Closed-form bounds for a ring of 14 sites in the Hubbard model

The 14 sites have one orbital each, and the 14 bonds are 1–2–…–14 and 1–14. The Hamiltonian is H = −t Σ hᵢⱼ + U Σ nᵢ↑nᵢ↓, where hᵢⱼ = Σσ (c†ᵢσ cⱼσ + h.c.) hops along a bond. Here t = 1 and U = 2, so energies are in units of t.

We bracket E₀, the lowest energy of this finite lattice model with 14 electrons, from the bond graph and its spectrum. Working figures are rounded, while bounds come from interval arithmetic.

Bounds are rounded outwards (lower ones down, upper ones up), and working figures to the nearest. Gaps and percentages come from the printed bounds, and a percentage after “at least” is rounded down.

The graph is bipartite, with the seven sites 1, 3, 5, 7, 9, 11 and 13 on one sublattice and seven on the other, so by Lieb's theorem the ground state has spin 0. Its adjacency matrix A has no zero eigenvalues, and the eigenvalues are ±x, where y = x² solves y⁷ − 14y⁶ + 77y⁵ − 210y⁴ + 294y³ − 196y² + 49y − 4 = 0. So x = 2, 1.80194 (twice), 1.24698 (twice) and 0.44504 (twice). Dropping the repulsion gives E₀ ≥ −2Σx ≥ −17.976.

At half filling the repulsion equals Σ(nᵢ − 1)². Give each site all of its repulsion and half of each hop. Its d neighbours act as one orbital with hopping √d/2, so that star's lowest energy is 0.5 − √(0.25 + d). With 14 of degree 2, E₀ ≥ −14×1.0000 = −14.0000.

Langer and Mattis's bound splits H − 7 by spin, into two copies of Tσ + 0.5Σsᵢ(nᵢσ − ½), where Tσ is one spin's hopping and sᵢ = 2nᵢ,−σ − 1 = ±1 is conserved. With s the diagonal matrix of those signs, each is at least −½tr√(A² + 0.25 − 0.5(As + sA)). Changing sign on one sublattice reverses only the last term, so by concavity it can be dropped:
E₀ ≥ 7 − tr√(A² + 0.25) ≈ 7 − 2(2.0616 + 2×1.8700 + 2×1.3435 + 2×0.6694) = −12.6548, and the certified bound is E₀ ≥ −12.655.

For upper bounds, let the two spins fill the negative levels of −A with opposite staggered potentials ±Δ. At Δ = 0.3, with ω = √(x² + Δ²), each eigenvalue ±x contributes −x²/ω to the hopping energy and Δ/ω to the total staggered moment.

x | eigenvalues | ω | x²/ω | Δ/ω
2.00000 | 2 | 2.02237 | 1.97788 | 0.14834
1.80194 | 4 | 1.82674 | 1.77748 | 0.16423
1.24698 | 4 | 1.28256 | 1.21239 | 0.23391
0.44504 | 4 | 0.53671 | 0.36903 | 0.55896

The hopping energy is −17.39136, and the moment per site is m = 0.294649. Each site's double occupancy is (1 − mᵢ²)/4, and uneven moments only lower the total, so this spin-density wave's repulsion is at most 7(1 − m²) ≈ 6.39227, and E₀ ≤ −10.999.

The free determinant Φ can also be mixed with Σ(nᵢ↑ − ½)(nᵢ↓ − ½)Φ. Φ's bond orders pᵢⱼ = (sign A)ᵢⱼ are 0.642 (1–2) up to symmetry. Before rounding, they have Σp⁴ = 2.429 over all pairs and Σp³ = 3.704 over bonds. By Wick's theorem the new state has norm² v = (14 + 2×2.429)/16 = 1.179, and lies (17.976 + 2×3.704)/(4v) = 5.383 above Φ. This two-state mixture has about −10.976 + 2.6915 − √(2.6915² + 4v), and gives E₀ ≤ −11.742.

With the two-state mixture, −12.655 ≤ E₀ ≤ −11.742, a gap of 7.8% of that state's binding energy from separate sites. A matrix-product state of bond dimension 200 reaches −11.952, so at least 23% of that gap is on the upper side. The ground state is also a trial state at any other U′, with energy E₀ + (U′ − 2)D, where D = Σ⟨nᵢ↑nᵢ↓⟩. Langer and Mattis's bound is −16.345 at U′ = 0.5 and −9.488 at U′ = 4, so (−9.488 + 11.952)/2 ≤ D ≤ (−11.952 + 16.345)/1.5. The mean double occupancy D/14 therefore lies between 0.088 and 0.210.